Density-matrix bounds for HPOH as the P–O bond stretches, (5e, 5o)

The model geometry is planar Cs, with these bond lengths in Å: P–O 1.67; O–H1 0.96; P–H2 1.43. Angles: H1–O–P 109°, H2–P–O 94°. Dihedral: H1–O–P–H2 180°. From there P–O is set to r = 1.4, 1.67, 2, 2.4, 2.8, 3.3 and 4.2 Å, the pieces moving rigidly. At each point H is the Coulomb Hamiltonian of 5 electrons in the 5 natural orbitals of a ²A″ CASSCF/cc-pVDZ solution, with 10 inner orbitals (8 a′, 2 a″) kept full. This finite model is defined by its integrals in double precision, and its lower bounds say nothing about the continuum.

Orbitals at 1.67 Å (Cs labels; main atomic weights):
1 (a′): σ(P–O); O 2p 58%, P 3p 30%
2 (a′): σ(P–H2); H2 1s 45%, P 3p 42%
3 (a″): P 3pπ
4 (a′): σ*(P–H2); H2 1s 43%, P 3p 36%
5 (a′): σ*(P–O); P 3p 55%, O 2p 16%, non-valence 17%

E(r) is H's lowest doublet eigenvalue, in millihartree (mEh) from −416.743 hartree. The correlation energy will mean its depth below Φ, the high-spin determinant of these orbitals with most weight in that state. How do the lower bounds hold up along this path, and what do they prove about its shape?

Energy bounds are rounded outwards (lower ones down, upper ones up). The gaps and percentages that follow come from the printed numbers, and are rounded up where marked ≤.

⟨H⟩ is linear in the one- and two-electron density matrices (the moments), so its minimum under conditions that every state obeys is a lower bound, here certified in interval arithmetic. The minimizing moments are called the optimum. With annihilators a, occupations n = a†a and their total N, ⟨B†B⟩ ≥ 0 for any linear combination B of monomials aa (D), a†a† (Q) or a†a (G). For aaa (T1) or a†aa (T2), the three-electron terms cancel in ⟨B†B + BB†⟩ ≥ 0. With S_z = S = 1/2, the sum rules are ⟨X(N↑ − 3)⟩ = ⟨X(N↓ − 2)⟩ = ⟨XS₊⟩ = 0 for X = 1 or a†a.

Full CI gives the trial state Ψ (²A″), which is numerically exact, so the gaps below are the lower bounds' own slack.
r | natural occupations | weight of Φ | correlation energy | E ≤
1.4 Å | 1.99 1.98 1.00 0.02 0.01 | 0.98 | 28.1 | 39.936
1.67 Å | 1.98 1.98 1.00 0.02 0.02 | 0.98 | 35.1 | −34.752
2 Å | 1.98 1.93 1.00 0.07 0.02 | 0.95 | 49.9 | −10.727
2.4 Å | 1.97 1.73 1.00 0.27 0.03 | 0.84 | 88.1 | 30.289
2.8 Å | 1.97 1.43 1.00 0.57 0.03 | 0.65 | 142 | 47.898
3.3 Å | 1.97 1.19 1.00 0.81 0.03 | 0.48 | 198 | 53.522
4.2 Å | 1.97 1.04 1.00 0.96 0.03 | 0.39 | 254 | 55.461
At 3.3 Å and 4.2 Å, Φ is a poor reference. It may lie well above the Hartree–Fock determinant, which would make the relative gaps there look smaller.

Lower bounds, with each gap as a share of the correlation energy:
r | DQ | DQG | DQG+T1 | DQG+T1+T2
1.4 Å | 30.73 (33%) | 39.705 (0.82%) | 39.933 (0.011%) | 39.935 (≤ 0.0036%)
1.67 Å | −49.96 (43%) | −35.217 (1.3%) | −34.762 (0.028%) | −34.754 (≤ 0.0057%)
2 Å | −28.52 (36%) | −11.559 (1.7%) | −10.760 (0.066%) | −10.729 (≤ 0.0041%)
2.4 Å | 13.44 (19%) | 29.058 (1.4%) | 30.219 (0.079%) | 30.286 (0.0034%)
2.8 Å | 30.65 (12%) | 46.723 (0.83%) | 47.821 (0.054%) | 47.895 (0.0021%)
3.3 Å | 35.07 (9.3%) | 52.585 (0.47%) | 53.465 (0.029%) | 53.521 (≤ 0.00051%)
4.2 Å | 35.4 (7.9%) | 54.740 (0.28%) | 55.410 (0.020%) | 55.460 (≤ 0.00040%)
mean seconds | 0.08 | 0.2 | 0.2 | 1.1

Next is the DQG optimum, uncertified. An eigenvalue is the least value of a condition's mean square over B with coefficients of norm 1 (– if above −10⁻⁵).
r | DQG gap | largest difference from Ψ's occupations | T1 eigenvalue | T2 eigenvalue | gap closed by T1
1.4 Å | 0.231 | 0.0001 | −0.00047 | −0.00081 | 99%
1.67 Å | 0.465 | 0.0008 | −0.0013 | −0.0022 | 98%
2 Å | 0.832 | 0.0010 | −0.0028 | −0.0045 | 96%
2.4 Å | 1.231 | 0.0018 | −0.0051 | −0.0079 | 94%
2.8 Å | 1.175 | 0.0024 | −0.0061 | −0.0088 | 93%
3.3 Å | 0.937 | 0.0041 | −0.0074 | −0.010 | 94%
4.2 Å | 0.721 | 0.0036 | −0.0087 | −0.011 | 93%

At 1.67 Å, Ψ has the leading weights |22100⟩ 0.977, |20120⟩ 0.0072, |02102⟩ 0.0054 (digits are occupations of that point's natural orbitals, in order). The DQG optimum violates T2, for example on orbitals 1 [σ(P–O)], 2 [σ(P–H2)], 4 [σ*(P–H2)] and 5 [σ*(P–O)]. Take B₁ = a†₅↑a₄↓a₁↓, B₂ = a†₄↑a₅↓a₁↓ and B₃ = a†₅↑a₅↓a₂↓ (braces are anticommutators).
rounded mean of | Ψ | DQG
{B₁†, B₁} = n₁↓n₄↓(1−n₅↑) + (1−n₁↓)(1−n₄↓)n₅↑ = n₅↑ + n₁↓n₄↓ − n₁↓n₅↑ − n₄↓n₅↑ | 0.01424 | 0.01326
{B₂†, B₂} = n₁↓(1−n₄↑)n₅↓ + (1−n₁↓)n₄↑(1−n₅↓) | 0.00298 | 0.00396
{B₃†, B₃} = n₂↓(1−n₅↑)n₅↓ + (1−n₂↓)n₅↑(1−n₅↓) | 0.00218 | 0.00152
{B₁†, B₂} = −[n₁↓ + (1−n₁↓)]a†₄↑a†₄↓a₅↓a₅↑ = −a†₄↑a†₄↓a₅↓a₅↑ | −0.00256 | −0.00430
{B₁†, B₃} = [(1−n₅↑) + n₅↑]a†₁↓a†₄↓a₅↓a₂↓ = a†₁↓a†₄↓a₅↓a₂↓ | 0.00098 | −0.00029
{B₂†, B₃} = −[n₅↓ + (1−n₅↓)]a†₁↓a†₅↑a₄↑a₂↓ = −a†₁↓a†₅↑a₄↑a₂↓ | −0.00246 | −0.00263
For B = B₁ + 2B₂ + 2B₃, the last column gives ⟨B†B + BB†⟩ = 0.01326 + 4×0.00396 + 4×0.00152 − 4×0.00430 − 4×0.00029 − 8×0.00263 = −0.00422, against 0.00888 in Ψ. Alone, this 3×3 block gives E ≥ −35.182, closing 7.5% of the gap.

That optimum also violates T1, for example on orbitals 2 [σ(P–H2)], 4 [σ*(P–H2)] and 5 [σ*(P–O)]. Take B₁ = a₅↓a₅↑a₂↓ and B₂ = a₅↓a₄↑a₂↓.
rounded mean of | Ψ | DQG
{B₁†, B₁} = n₂↓n₅↑n₅↓ + (1−n₂↓)(1−n₅↑)(1−n₅↓) = 1 − n₂↓ − n₅↑ − n₅↓ + n₂↓n₅↑ + n₂↓n₅↓ + n₅↑n₅↓ | 0.0149 | 0.0133
{B₂†, B₂} = n₂↓n₄↑n₅↓ + (1−n₂↓)(1−n₄↑)(1−n₅↓) | 0.0023 | 0.0013
{B₁†, B₂} = [n₂↓n₅↓ − (1−n₂↓)(1−n₅↓)]a†₅↑a₄↑ = −(1 − n₂↓ − n₅↓)a†₅↑a₄↑ | 0.0055 | 0.0049
In the last column the cross term's size exceeds the Cauchy–Schwarz limit √(0.0133×0.0013) = 0.0042. For B = B₁ − 3B₂, ⟨B†B + BB†⟩ = 0.0133 + 9×0.0013 − 6×0.0049 = −0.0044, against 0.0026 in Ψ. Alone, this 2×2 block gives E ≥ −35.212, closing 1.1% of the gap.

At 2.4 Å, where the DQG gap is largest in mEh, Ψ has the leading weights |22100⟩ 0.843, |20120⟩ 0.119, |21110⟩ 0.024. The DQG optimum violates T1, for example on orbitals 1 [σ(P–H2)], 2 [σ(P–O)], 4 [σ*(P–O)] and 5 [σ*(P–H2)]. Take B₁ = a₅↑a₂↓a₁↑ and B₂ = a₅↑a₄↑a₁↓.
rounded mean of | Ψ | DQG
{B₁†, B₁} = n₁↑n₂↓n₅↑ + (1−n₁↑)(1−n₂↓)(1−n₅↑) = 1 − n₁↑ − n₂↓ − n₅↑ + n₁↑n₂↓ + n₁↑n₅↑ + n₂↓n₅↑ | 0.0015 | 0.0007
{B₂†, B₂} = n₁↓n₄↑n₅↑ + (1−n₁↓)(1−n₄↑)(1−n₅↑) | 0.0002 | −0.0006
{B₁†, B₂} = [n₅↑ + (1−n₅↑)]a†₁↑a†₂↓a₄↑a₁↓ = a†₁↑a†₂↓a₄↑a₁↓ | 0.0002 | 0.0025
The last column's −0.0006 for B₂ is already impossible, and the cross term makes it worse. For B = B₁ − B₂, ⟨B†B + BB†⟩ = 0.0007 − 0.0006 − 2×0.0025 = −0.0049, against 0.0013 in Ψ. Alone, this 2×2 block gives E ≥ 29.094, closing 2.9% of the gap.

That optimum also violates T2, for example on orbitals 1 [σ(P–H2)], 2 [σ(P–O)], 4 [σ*(P–O)] and 5 [σ*(P–H2)]. Take B₁ = a†₂↓a₅↓a₁↓ and B₂ = a†₄↑a₅↓a₁↑.
rounded mean of | Ψ | DQG
{B₁†, B₁} = n₁↓(1−n₂↓)n₅↓ + (1−n₁↓)n₂↓(1−n₅↓) = n₂↓ − n₁↓n₂↓ + n₁↓n₅↓ − n₂↓n₅↓ | 0.0016 | 0.0005
{B₂†, B₂} = n₁↑(1−n₄↑)n₅↓ + (1−n₁↑)n₄↑(1−n₅↓) | 0.0003 | −0.0002
{B₁†, B₂} = −[n₅↓ + (1−n₅↓)]a†₁↓a†₄↑a₂↓a₁↑ = −a†₁↓a†₄↑a₂↓a₁↑ | −0.0002 | −0.0025
The last column's −0.0002 for B₂ is already impossible, and the cross term makes it worse. For B = B₁ + B₂, ⟨B†B + BB†⟩ = 0.0005 − 0.0002 − 2×0.0025 = −0.0047, against 0.0015 in Ψ. Alone, this 2×2 block gives E ≥ 29.091, closing 2.7% of the gap.

At 4.2 Å, Ψ has the leading weights |22100⟩ 0.393, |20120⟩ 0.348, |21110⟩ 0.244. The DQG optimum violates T2, for example on orbitals 1 [σ(P–H2)], 2 [σ(P–O)], 4 [σ*(P–O)] and 5 [σ*(P–H2)]. Take B₁ = a†₂↓a₅↓a₁↓ and B₂ = a†₄↑a₅↓a₁↑.
rounded mean of | Ψ | DQG
{B₁†, B₁} = n₁↓(1−n₂↓)n₅↓ + (1−n₁↓)n₂↓(1−n₅↓) = n₂↓ − n₁↓n₂↓ + n₁↓n₅↓ − n₂↓n₅↓ | 0.002 | 0.001
{B₂†, B₂} = n₁↑(1−n₄↑)n₅↓ + (1−n₁↑)n₄↑(1−n₅↓) | 0.001 | 0.000
{B₁†, B₂} = −[n₅↓ + (1−n₅↓)]a†₁↓a†₄↑a₂↓a₁↑ = −a†₁↓a†₄↑a₂↓a₁↑ | 0.000 | −0.005
In the last column B₂ has a mean square of about zero, which by Cauchy–Schwarz leaves no room for such a cross term. For B = B₁ + B₂, ⟨B†B + BB†⟩ = 0.001 + 0.000 − 2×0.005 = −0.009, against 0.003 in Ψ. Alone, this 2×2 block, the better of two tried, gives E ≥ 54.839, closing 14% of the gap.

One point's lower bound and another's upper bound enclose E(4.2 Å) − E(1.67 Å), which the trial energies put at 90.213.
conditions | at least | at most | width over that
DQG | 54.740 − (−34.752) = 89.492 | 55.461 − (−35.217) = 90.678 | 1.3%
DQG+T1 | 55.410 − (−34.752) = 90.162 | 55.461 − (−34.762) = 90.223 | 0.068%
DQG+T1+T2 | 55.460 − (−34.752) = 90.212 | 55.461 − (−34.754) = 90.215 | 0.0033%
DQ proves that 1.67 Å is the lowest of these points in this orbital space.